Completing the square for H₉⁸⁺ as an octagonal pyramid

Nuclei 1–8 (charge 1) are at height z = 0, 1.56 from the z axis, at azimuths 0°, 45°, …, 315°; nucleus 9 (charge 1) is at (0,0,0.96). They are held fixed. An electron in ℝ³, at distances r₁, …, r₉ from them, has H = −½Δ − 1/r₁ − … − 1/r₉ in atomic units. We bound its ground energy E from below by an inequality that holds point by point.

Bounds are rounded outwards (lower ones down, upper ones up), and the proved floor on W also leaves a small margin. Gaps, and the percentages of them closed, come from the printed numbers.

For any real vector field F, ‖∇ψ + Fψ‖² ≥ 0 shows that E is at least the infimum of W = V + ½div F − ½|F|², V being H's potential. With unit vectors uᵢ pointing away from the nuclei, div uᵢ = 2/rᵢ. So F = u₁ + u₂ + u₃ + u₄ + u₅ + u₆ + u₇ + u₈ + u₉ cancels V exactly, but reaches |F| = 9 far away and proves only E ≥ −40.5.

The point group C₈v makes the sites within {1–8} equivalent. The distances are
site | to 1–8 | to 9
1 | 1.19 (×2), 2.21 (×2), 2.88 (×2), 3.12 | 1.83
9 | 1.83 (×8) | –

Keep those cusps but let F = Σ fᵢuᵢ weaken with tᵢ = rᵢ/(rᵢ + 1.5). Then V + ½div F = Σ [(fᵢ − Zᵢ)/rᵢ + ½uᵢ·∇fᵢ], Zᵢ being the charges. Tuning the coefficients, and then searching among round ones nearby, gives
f₁ = 1 − 2.15t₁ − 4t₁² + 0.8t₁(t₂+t₈) + 3.4t₁(t₃+t₇) − 0.75t₁(t₄+t₆) − 1.85t₁t₅ + 0.5t₁t₉,
f₉ = 1 − 1.75t₉ − 2.8t₉² + 0.45t₉(t₁+t₂+t₃+t₄+t₅+t₆+t₇+t₈),
and the others by symmetry. Far away every t is 1, so Σ fᵢ = 8×0.4 + 0.05 = 3.25 and W = −5.28125. At some nearer points, in floating point, with W from the two rounded columns before it:
point | all tᵢ | all fᵢ | V + ½div F | ½F² | W
centroid | 0.51 0.51 0.51 0.51 0.51 0.51 0.51 0.51 0.36 | 0.27 0.27 0.27 0.27 0.27 0.27 0.27 0.27 0.66 | −5.326 | 0.134 | −5.460
midway 1–2 | 0.28 0.28 0.53 0.62 0.66 0.66 0.62 0.53 0.54 | 0.82 0.82 −0.10 −0.17 0.52 0.52 −0.17 −0.10 0.27 | −4.743 | 0.393 | −5.136
midway 1–9 | 0.38 0.45 0.55 0.60 0.61 0.60 0.55 0.45 0.38 | 0.60 0.35 0.06 0.17 0.31 0.17 0.06 0.35 0.65 | −5.148 | 0.211 | −5.359
midway 1–3 | 0.42 0.23 0.42 0.56 0.62 0.64 0.62 0.56 0.49 | 0.38 0.89 0.38 −0.21 0.22 0.54 0.22 −0.21 0.36 | −5.217 | 0.030 | −5.247
midway 1–4 | 0.49 0.41 0.41 0.49 0.56 0.59 0.59 0.56 0.43 | 0.23 0.50 0.50 0.23 0.14 0.27 0.27 0.14 0.52 | −5.329 | 0.112 | −5.441
At a nucleus W stays finite, but can depend on the direction of approach: −4.80 ± 0.41 at 1 and −4.96 ± 0.18 at 9. The lowest value that a search finds is −5.469, at the distances 1.9, 1.2, 0.80, 1.2, 1.8, 2.3, 2.5, 2.3, 1.7 from the nuclei. Points prove nothing between them, so interval arithmetic covers space, up to symmetry, with about 60000 boxes, and proves W ≥ −5.48 in all of them and beyond. Hence E ≥ −5.48.

W is concave in the coefficients, so tuning them is a convex problem. The proved floors below come from unrounded coefficients, tuned with a penalty on their size and a margin far away to spare boxes; the last column is the optimum without those, on sample points and uncertified. If ten million boxes give no proof, the penalty is raised, and the table counts only the last try. Gaps are measured from the top of −5.3116 ≤ E ≤ −5.3096, which 18 Sturmian shells give in 1.4 s.
terms in fᵢ | coefficients | E ≥ | gap/(−E) | boxes | time | optimum
tᵢ | 2 | −7.24 | 36% | 1000 | 0.3 s | −7.14
up to tᵢ² | 4 | −7.11 | 34% | 2000 | 0.3 s | −7.05
up to tᵢ⁴ | 8 | −5.76 | 8.5% | 20000 | 0.4 s | −5.72
up to tᵢ², tᵢtⱼ | 10 | −5.45 | 2.6% | 100000 | 1.9 s | −5.43
up to tᵢ³, tᵢtⱼ | 12 | −5.365 | 1.0% | 1000000 | 10 s | −5.353
up to tᵢ⁴, tᵢtⱼ, tᵢ²tⱼ, tᵢtⱼ² | 26 | −5.353 | 0.82% | 2000000 | 16 s | −5.333

From the optimum −7.05, two more powers of tᵢ close 76% of the gap, and the products tᵢtⱼ instead close 93%. Leaving out one product and its symmetric partners lowers the optimum −5.43 to −5.64 for t₁t₉ (1.83 apart), but widens the fourth row's optimal gap by under a fifth for t₁t₂ (1.19 apart), t₁t₃ (2.21 apart), t₁t₄ (2.88 apart) or t₁t₅ (3.12 apart).